The 4pπ level of LiH³⁺ at R = 8 bohr

An electron in ℝ³ has H = −½Δ − 3/r_A − 1/r_B in atomic units, with A and B fixed 8 apart. In ξ = (r_A+r_B)/8 and η = (r_B−r_A)/8, 4pπ has axial angular momentum m = 1, 2 nodes in ξ and no node in η. We enclose the 4pπ eigenvalue E.

Bounds are rounded outwards (lower ones down, upper ones up). Gaps and percentages come from the printed numbers, unless stated otherwise.

At R = 0 the level is the 4p state of charge 4, at −1/2. At large R, 4pπ becomes A's n = 4 parabolic state with n₁ = 2, n₂ = 0, at −9/32.

With E = −(1/32)p², 2r_Ar_B(H−E) splits into
X = −∂(ξ²−1)∂ + 1/(ξ²−1) + p²(ξ²−1) − 32ξ on ξ > 1 and Y = −∂(1−η²)∂ + 1/(1−η²) + p²(1−η²) − 16η on |η| < 1.
Let α be X's third eigenvalue, and β Y's lowest. Both grow with p, and they cancel at the p of 4pπ. So any p and λ with α ≥ λ ≥ −β prove E ≥ −(1/32)p², and the reverse inequalities prove the reverse.

For a lower bound take p = 3.42 and λ = 0, and put ν = 32/2p = 800/171 and x = 6.84(ξ−1). Expand in Laguerre functions, f = √x e^(−x/2) Σ cₖLₖ⁽¹⁾(x), whose squared norms go as the binomials C(k+1,1). X is the diagonal 13.68(k+1) − ν(ν−1) − 32, plus D†D with D = x d/dx + x/2 − 629/171, minus 3.42/(x+13.68). D†D is a sum of squares that link neighbouring k. The last term is −1/4 plus more squares, since f²x/(x+13.68) is the minimum of (f−d)² + xd²/13.68 over a second series d with coefficients dₖ. Dropping the squares that reach k ≥ 4 can only lower X. It leaves a diagonal tail ≥ 18.9 and this form, exact in the proof and rounded here:
−35.78c₀² − 44.20c₁² − 25.26c₂² + 21.05c₃² + (3.178c₀ + 2c₁)² + 2(2.178c₁ + 3c₂)² + 3(1.178c₂ + 4c₃)² + 0.25(c₀ − d₀)² + 0.5(c₁ − d₁)² + 0.75(c₂ − d₂)² + (c₃ − d₃)² + 0.03655(d₀ − d₁)² + 0.1096(d₁ − d₂)² + 0.2193(d₂ − d₃)².
Gaussian elimination, here and below on the exact form, gives the pivots 0.287 (d₀), −25.6 (c₀), 0.642 (d₁), −29.0 (c₁), 1.06 (d₂), 2.96 (c₂), 1.16 (d₃), 2.37 (c₃). Each negative one counts an eigenvalue under λ, and with 2 negative pivots, α ≥ 0.

On series Σ (2l+1)uₗPₗ⁽¹⁾(η) of associated Legendre functions, Y has the form Σ C(l+1,2)[(2l+1)(l²+l−16)uₗ² + 16(l+2)(uₗ−uₗ₊₁)² + 11.6964(l+2)(l+3)(uₗ−uₗ₊₂)²/(2l+3)]. Dropping the squares that reach l ≥ 7 leaves a tail ≥ 40 and this symmetric 6×6 band matrix:
l | diagonal | to l+1 | to l+2 | pivot
1 | 34.07 | −48 | −28.07 | 34.1
2 | 190.3 | −192 | −100.3 | 123
3 | 766.0 | −480 | −233.9 | 306
4 | 2347 | −960 | −446.6 | 799
5 | 5184 | −1680 | – | 2294
6 | 9225 | – | – | 6245
With no negative pivot, β ≥ 0 and E ≥ −(1/32)(3.42)² ≥ −0.3656.

For an upper bound keep every square, but set the coefficients with k ≥ 4 or l ≥ 7 to zero, which can only raise α and β. At p = 3.4, λ = −0.3 and ν = 80/17, X + 0.3 gives
−35.79c₀² − 44.38c₁² − 25.77c₂² + 20.04c₃² + (3.206c₀ + 2c₁)² + 2(2.206c₁ + 3c₂)² + 3(1.206c₂ + 4c₃)² + 4(0.2059c₃)² + 0.25(c₀ − d₀)² + 0.5(c₁ − d₁)² + 0.75(c₂ − d₂)² + (c₃ − d₃)² + 0.03676(d₀ − d₁)² + 0.1103(d₁ − d₂)² + 0.2206(d₂ − d₃)² + 0.3676d₃²,
with pivots 0.287 (d₀), −25.5 (c₀), 0.642 (d₁), −28.9 (c₁), 1.06 (d₂), 2.81 (c₂), 1.53 (d₃), −5.31 (c₃), so α < −0.3. Y − 0.3 gives Σ C(l+1,2)[(2l+1)(l²+l−16.3)uₗ² + 16(l+2)(uₗ−uₗ₊₁)² + 11.56(l+2)(l+3)(uₗ−uₗ₊₂)²/(2l+3)], which is about −72 at (u₁, u₂, u₃, u₄, u₅, u₆) = (36, 20, 9, 3, 1, 0). So β < 0.3 and E < −0.3612.

Keeping N Laguerre and L Legendre terms, and tuning p, gives these bounds on E. The spreads are the distances between the two bounds on α, and on β, at the true p.
N | L | α spread | β spread | lower | upper | gap/(−E) | time
0 | 0 | – | – | −0.656 | none | – | 7 ms
4 | 2 | 0.002 | 16 | −0.503 | −0.324 | 49% | 10 ms
4 | 4 | 0.002 | 3 | −0.394 | −0.359 | 9.7% | 9 ms
4 | 6 | 0.002 | 0.07 | −0.36318 | −0.36244 | 0.20% | 20 ms
4 | 8 | 0.002 | 0.0004 | −0.362519 | −0.362495 | 0.0066% | 10 ms
5 | 10 | 2×10⁻⁵ | 1×10⁻⁶ | −0.36250480 | −0.36250463 | 4.7×10⁻⁵% | 9 ms
6 | 10 | 4×10⁻⁷ | 1×10⁻⁶ | −0.362504713 | −0.362504699 | 3.9×10⁻⁶% | 9 ms
The first row, with no squares, solves 12p + 16/p − 256/p² = 46.25. With long cuts but one whole group of squares omitted, the bound is −0.439 without D†D (21% too low), −0.427 without p²(1−η²) (18% too low), −0.418 without 16(1−η) (15% too low) and −0.36311 without the differences of the dₖ (0.17% too low).

Uncertified, the eigenfunctions of X and Y for 4pπ have ⟨ξ⟩ = 1.832, ⟨ξ²⟩ = 3.865, ⟨η⟩ = 0.744 and ⟨η²⟩ = 0.586. So ⟨1/r_A⟩ = (1/4)(1.832 + 0.744)/(3.865 − 0.586) = 0.196, ⟨1/r_B⟩ = (1/4)(1.832 − 0.744)/(3.865 − 0.586) = 0.0830. Their unrounded values give ⟨−½Δ⟩ = 0.310 and, by the virial theorem, dE/dR = 0.0066.

Going through the united atom's n = 4 shell, cuts that reach a gap of 0.01% before rounding give:
level | ξ, η nodes | p | N | L | E
4sσ | 3, 0 | 3.4 | 5 | 8 | [−0.35359, −0.35356]
4pσ | 2, 1 | 3.5 | 5 | 9 | [−0.37495, −0.37492]
4pπ | 2, 0 | 3.4 | 4 | 8 | [−0.36252, −0.36249]
4dσ | 1, 2 | 3.7 | 4 | 10 | [−0.43665, −0.43662]
4dπ | 1, 1 | 3.5 | 4 | 9 | [−0.39326, −0.39324]
4dδ | 1, 0 | 3.5 | 4 | 7 | [−0.37442, −0.37438]
4fσ | 0, 3 | 4.7 | 3 | 11 | [−0.68449, −0.68445]
4fπ | 0, 2 | 3.9 | 3 | 10 | [−0.48622, −0.48620]
4fδ | 0, 1 | 3.7 | 3 | 8 | [−0.41748, −0.41744]
4fφ | 0, 0 | 3.5 | 3 | 7 | [−0.38968, −0.38966]
This proves 4fσ < 4fπ < 4dσ < 4fδ < 4dπ < 4fφ < 4pσ < 4dδ < 4pπ < 4sσ.